The lowest δ level of OB¹²⁺ at R = 1, by local energies

In atomic units and in the 3D continuum, one electron has h = −∇²/2 − 8/r₁ − 5/r₂, with the two centres fixed 1 apart. Bound its lowest energy E with angular momentum 2 about the axis.

Final and intermediate bounds are rounded outwards (lower ones down, upper ones up), with their coefficients and those of P rounded in the safe direction. Gaps come from the printed bounds.

1. The united atom. Giving the centres 8/13 and 5/13 of the kinetic energy makes h an average of two atoms of charge 13, whose lowest level here has n = 3: E ≥ −13²/18 = −169/18 ≥ −9.3889.

2. Separation. Put ξ = (r₁ + r₂), η = (r₂ − r₁), x = (1 − η)/2 and ψ = ρ²e^(2iφ)·(ξ + c)^σ·e^(βη − pξ)P(x), with σ = 13/(2p) − 3. Then hψ/ψ + 2p²/1² = (GP/P − f)/(2r₁r₂), where y = 1/(ξ + c),
f = σ[2pc + σ + 5 − 2(p(c² − 1) + c(σ + 2))y + (σ − 1)(c² − 1)y²] and GP = x(1 − x)(4(p² − β²)P + 4βP′ − P″) + (1 − 2x)((6β − 3)P − 3P′).
By Barta's inequality, P > 0 and GP ≥ P·max f prove that h, at angular momentum 2, is at least −2p²/R², with R the distance between the centres. P comes from the power series, and a polynomial is nonnegative on [0, 1] if its coefficients' running sums are. Here ρ and φ are cylindrical coordinates.
At p = 2, σ = 13/4 − 3 = 0.25, and c = 0.6 gives f ≤ 1.913 − 0.035y + 0.12y² ≤ 1.938 for 0 < y ≤ 1/1.6.
With β = 0.6, P = 1 − 0.5x + 1.2x² has GP − 1.938P = 0.162 + 0.229x + 0.9144x² + 17.552x³ − 17.472x⁴, with running sums 0.162, 0.391, 1.3054, 18.8574, 1.3854.
So E ≥ −2·2²/1² = −8.
At p = 1.932, σ = 13/3.864 − 3 ≈ 0.36439, and c = 0.589 gives f ≤ 2.7841 − 0.0953y + 0.1513y² ≤ 2.7841 for 0 < y ≤ 1/1.589.
With β = 0.6, P = 1 − 0.729x + 0.97x² − 0.306x³ + 0.342x⁴ has GP − 2.7841P = 0.0029 − 0.0008951x + 0.006755416x² + 0.013487304x³ + 0.204764904x⁴ + 5.048241408x⁵ − 4.613749632x⁶, with running sums 0.0029, 0.0020049, 0.008760316, 0.02224762, 0.227012524, 5.275253932, 0.6615043.
So E ≥ −2·1.932²/1² ≥ −7.4653.
At p = 1.9254, σ = 13/3.8508 − 3 ≈ 0.37592, and c = 0.5862 gives f ≤ 2.86951 − 0.09698y + 0.15399y² ≤ 2.86958 for 0 < y ≤ 1/1.5862.
With β = 0.6, P = 1 − 0.757x + 0.943x² − 0.348x³ + 0.293x⁴ − 0.048x⁵ + 0.053x⁶ has GP − 2.86958P = 0.00142 + 0.0039327x + 0.00950931552x² + 0.002936928x³ + 0.01425217376x⁴ + 0.00667131024x⁵ + 0.20897898176x⁶ + 0.52545472464x⁷ − 0.70959901392x⁸, with running sums 0.00142, 0.0053527, 0.01486201552, 0.01779894352, 0.03205111728, 0.03872242752, 0.24770140928, 0.77315613392, 0.06355712.
So E ≥ −2·1.9254²/1² ≥ −7.4144.

3. A trial state. Take ρ²e^(2iφ)·e^(−1.8ξ)Y with Y = 1 + 0.6η + 0.4η² + 0.1η³. The volume element is (ξ² − η²)dξ dη. So for charges Z₁ and Z₂ and a decay rate w in ξ, ⟨h⟩ = 2⟨w²(ξ² − 1) + (1 − η²)Y′²/Y² − R(Z₁ + Z₂)ξ − R(Z₁ − Z₂)η⟩/(R²⟨ξ² − η²⟩), with separate averages over ξ and η. The prefactor is harmonic, so it only changes the weights. The weight (ξ² − 1)²e^(−3.6ξ) on ξ > 1 gives ⟨ξ⟩ = 8059/4014 and ⟨ξ²⟩ = 52337/12042. Also
Y² = 1 + 1.2η + 1.16η² + 0.68η³ + 0.28η⁴ + 0.08η⁵ + 0.01η⁶ and (1 − η²)Y′² = 0.36 + 0.96η + 0.64η² − 0.48η³ − 0.91η⁴ − 0.48η⁵ − 0.09η⁶.
The weight (1 − η²)²Y² has mean 54482/86625 on |η| < 1, and gives ⟨η⟩ = 4748/27241, ⟨η²⟩ ≈ 0.173220 and ⟨(1 − η²)Y′²/Y²⟩ = 9382/27241. So
⟨h⟩ ≈ 2(1.8²·3.3462 + 0.344407 − 13·2.00772 − 3·0.174296)/(1²(4.34620 − 0.173220)), and ⟨h⟩ ≤ −7.3986.

Result: −7.4144 ≤ E ≤ −7.3986. Relative to the trial state's total binding, 7.3986, the gaps are 26.9% (united atom), 8.1% (P of degree 2), 0.90% (P of degree 4) and 0.21% (P of degree 6). Numerical separation gives −7.4005 (uncertified), 0.0139 above the lower bound and 0.0019 below the upper. At p = 1.9254, the best functions of ξ and η would have max f ≈ 2.856319 and min GP/P ≈ 2.885298 (uncertified), where the proof has 2.86958 for both.
With the centres' own energy 40, the total lies between 32.5856 and 32.6014, at least 36.1411 above the separated limit −32/9.